Where the heavier nuclei go in HeH₄⁵⁺ as a piece of the face-centred cubic lattice

Sites 1–5 are fixed at (0,1,1), (1,0,1), (1,1,0), (1,1,2) and (2,2,2), in units of 1.8/√2. Arrangement I has He on 1; II has He on 3; III has He on 4; IV has He on 5. The other sites hold protons. An electron in ℝ³ has H = −½Δ − Σ Zᵢ/rᵢ in atomic units, Zᵢ being the 5 charges and rᵢ its distances to them. How do I, II, III and IV rank by the ground energy E, and by E + U with the nuclear repulsion U?

Bounds are rounded outwards (lower ones down, upper ones up). Differences and the percentage come from the printed bounds.

First, each one's point group, its repulsion, and the upper bound from an atomic orbital exp(−Zᵢrᵢ) on the best site:
I (C₁): U = 9/1.8 + 1/√6.48 + 4/√9.72 is in [6.67583, 6.67584]. Site 1 feels the potential 3/1.8 + 1/3.12 ≈ 1.99, and gives E ≤ −3.98.
II (Cs): U = 8/1.8 + 2/√6.48 + 4/√9.72 is in [6.51311, 6.51312]. Site 3 feels the potential 2/1.8 + 1/2.55 + 1/3.12 ≈ 1.82, and gives E ≤ −3.82.
III (Cs): U = 9/1.8 + 2/√6.48 + 3/√9.72 is in [6.74792, 6.74793]. Site 4 feels the potential 3/1.8 + 1/2.55 ≈ 2.06, and gives E ≤ −4.05.
IV (Cs): U = 7/1.8 + 1/√6.48 + 6/√9.72 is in [6.20622, 6.20623]. Site 5 feels the potential 1/1.8 + 3/3.12 ≈ 1.52, and gives E ≤ −3.51.

By Lieb's monotonicity theorem, E can't fall if none of the 10 distances shrinks. No matching of equal nuclei does that for any two of I, II, III and IV.

Write E = −k²/2. Relative to −½Δ + k²/2, each k/rᵢ has the eigenvalue 1/n on the nth shell of Sturmians (hydrogen orbitals with exponent k) about its site. Raising these to 1/(N+1) past shell N can only strengthen the attraction, and dropping them only weaken it, so finite matrices enclose E (Birman–Schwinger). The table has these enclosures, and how many of the 6 pairs they order.
N | I | II | III | IV | by E | by E+U | time
2 | [−5.58, −2.73] | [−5.57, −2.62] | [−5.58, −2.70] | [−5.57, −2.35] | 0 | 0 | 0.1 s
4 | [−4.35, −3.70] | [−4.25, −3.52] | [−4.36, −3.76] | [−4.08, −3.21] | 0 | 0 | 0.2 s
6 | [−4.17, −3.94] | [−4.03, −3.78] | [−4.20, −4.00] | [−3.75, −3.44] | 3 | 0 | 0.3 s
9 | [−4.106, −4.032] | [−3.956, −3.875] | [−4.143, −4.077] | [−3.65, −3.53] | 5 | 0 | 2.4 s

N = 9 leaves open I/III in E, and I/II, I/III, I/IV, II/III, II/IV, III/IV in E + U. The ground state is invariant under its point group, and the same shells give a floor ρ under the second invariant level. So an invariant Gaussian trial function with variance σ² has Temple's E ≥ ⟨H⟩ − σ²/(ρ − ⟨H⟩).
I: 565 functions (17 s) give E ≤ ⟨H⟩ ≤ −4.076697 and σ² ≤ 0.000109; with ρ = −2.99, E(I) ≥ −4.076697 − 0.000109/1.086697 ≥ −4.07680.
II: 359 functions (11 s) give E ≤ ⟨H⟩ ≤ −3.923387 and σ² ≤ 0.000107; with ρ = −3.09, E(II) ≥ −3.923387 − 0.000107/0.833387 ≥ −3.92352.
III: 359 functions (12 s) give E ≤ ⟨H⟩ ≤ −4.116506 and σ² ≤ 0.000113; with ρ = −3.06, E(III) ≥ −4.116506 − 0.000113/1.056506 ≥ −4.11662.
IV: 359 functions (12 s) give E ≤ ⟨H⟩ ≤ −3.602349 and σ² ≤ 9.52×10⁻⁵; with ρ = −3.15, E(IV) ≥ −3.602349 − 9.52×10⁻⁵/0.452349 ≥ −3.60256.

With the best bounds above, the differences in E are I − III in [0.03970, 0.03993], II − I in [0.15317, 0.15342] and IV − II in [0.32082, 0.32118]. So III < I < II < IV. The widest enclosure is 0.041% of the least difference between III and IV, 0.513946. The differences in E + U are I − II in [0.00929, 0.00956], IV − I in [0.00451, 0.00486] and III − IV in [0.02741, 0.02777]. So II < I < IV < III. I beats IV and II beats IV in spite of more repulsion.